Coupled CH₃ tops in 2,2-dibromopropane

In 2,2-dibromopropane (SMILES CC(C)(Br)Br), top 1 is a CH₃ on C and top 2 a CH₃ on C. Let φᵢ be top i's angle from the potential's minimum, right-handed about the bond that points out to it. With pᵢ = −i∂/∂φᵢ, yᵢ = 1 − cos 3φᵢ and sᵢ = sin 3φᵢ, the model on the torus is, in cm⁻¹,

H = 5.26p₁² + 5.26p₂² − 0.03p₁p₂ + 932y₁ + 932y₂ + 96y₁y₂ − 103s₁s₂.

The potential was fitted to MP2/def2-TZVP energies of relaxed structures (rms error 20 cm⁻¹), and the kinetic terms come from the moments of inertia; the rounded numbers define H. Each pᵢ is conserved modulo 3. Let E(σ₁,σ₂) be the lowest level with pᵢ ≡ σᵢ, and bound E(0,0), E(1,0), E(1,1) and E(1,−1) well enough to order them. All claims are about this model, not about experiment.

Bounds, including derived ones and the separated tops' levels, are rounded outwards (lower ones down, upper ones up), unless marked ≈. The percentage comes from the printed numbers.

First separate the tops, using −0.03p₁p₂ ≥ −0.015(p₁² + p₂²), 96y₁y₂ ≥ 0 and −103s₁s₂ ≥ −51.5(s₁² + s₂²). Then H ≥ h₁ + h₂, with h₁ = 5.245p₁² + 932y₁ − 51.5s₁² and h₂ the same for top 2. Plane waves with a bounded tail give their two lowest levels from below: h₁ has 137.9 and 409.405 for σ = 0, and 137.9 and 409.405 for σ = ±1. The sum of the two tops' lowest levels bounds a sector's lowest level. The smaller sum with one top excited, β, bounds its next level.

In every sector the separable bound is 275.8, and β = 547.305.

Against the upper bound E(0,0) ≤ 291.275468 found below, this is 15.5 too low (5.3% of E(0,0), in 300 ms), whereas the product state closest to the last Ritz vector below gives E(0,0) ≤ 291.63, 0.35 higher. Switching on one coupling at a time (uncertified), −0.03p₁p₂ moves the level by −0.00029 and leaves a slack of 0.41; 96y₁y₂ moves the level by 0.61 and leaves a slack of 0.61; −103s₁s₂ moves the level by −0.37 and leaves a slack of 14.

In waves with pᵢ = σᵢ + 3kᵢ, the diagonal is the kinetic energy plus 1960, and the elements for a step in (p₁, p₂) are −514 for ±(3, 0), −514 for ±(0, 3), 49.75 for ±(3, 3) and −1.75 for ±(3, −3). Keep |kᵢ| ≤ M. The Ritz vector's mean and variance, evaluated exactly, go into Temple's inequality with β. In the table it first beats the separable bound at M = 4, where it is 292.034 − 1312.2/(547.305 − 292.034) ≈ 286.89 for E(0,0). Differences between sectors are taken before the levels' bounds are rounded.

M | E(0,0) | E(1,0) − E(0,0) | E(1,1) − E(1,−1) | time
1 | no bound | no bound | no bound | 6 ms
2 | [72, 353] | [−286, 283] | [−298, 298] | 10 ms
3 | [255, 301] | [−47, 46] | [−51, 51] | 20 ms
4 | [286.8, 292.1] | [−6, 6] | [−7, 7] | 30 ms
5 | [290.97, 291.32] | [−0.42, 0.36] | [−0.6, 0.6] | 60 ms
6 | [291.263, 291.277] | [−0.018, 0.014] | [−0.023, 0.023] | 90 ms
7 | [291.27516, 291.27550] | [−0.00047, 0.00034] | [−0.0007, 0.0007] | 200 ms
8 | [291.275463, 291.275469] | [−8×10⁻⁶, 6×10⁻⁶] | [−1.2×10⁻⁵, 1.2×10⁻⁵] | 200 ms
9 | [291.275467, 291.275468] | [−6×10⁻⁸, 10×10⁻⁸] | [−1.4×10⁻⁷, 1.4×10⁻⁷] | 200 ms
10 | [291.275467, 291.275468] | [3.93×10⁻⁸, 4.05×10⁻⁸] | [−1.1×10⁻⁹, 1.1×10⁻⁹] | 300 ms
11 | [291.275467, 291.275468] | [4.0030×10⁻⁸, 4.0037×10⁻⁸] | [−7×10⁻¹², 7×10⁻¹²] | 300 ms
12 | [291.275467, 291.275468] | [4.0034×10⁻⁸, 4.0035×10⁻⁸] | [−2.7×10⁻¹⁴, 2.7×10⁻¹⁴] | 500 ms
13 | [291.275467, 291.275468] | [4.0034×10⁻⁸, 4.0035×10⁻⁸] | [−9×10⁻¹⁷, 8×10⁻¹⁷] | 600 ms

The sign of E(1,0) − E(0,0) is fixed at M = 10 and the sign of E(1,1) − E(1,−1) stays open. The splitting E(1,0) − E(0,0) is 1.2001 to 1.2003 kHz. For independent tops the splittings would add; here the mean of E(1,±1) departs from that by an amount in [−1.0×10⁻¹⁶, 1.2×10⁻¹⁶].

Gaps and ratios use the printed bounds unless stated. Intermediate decimals and uncertified values are each rounded from full precision. The conclusions use the row M = 13.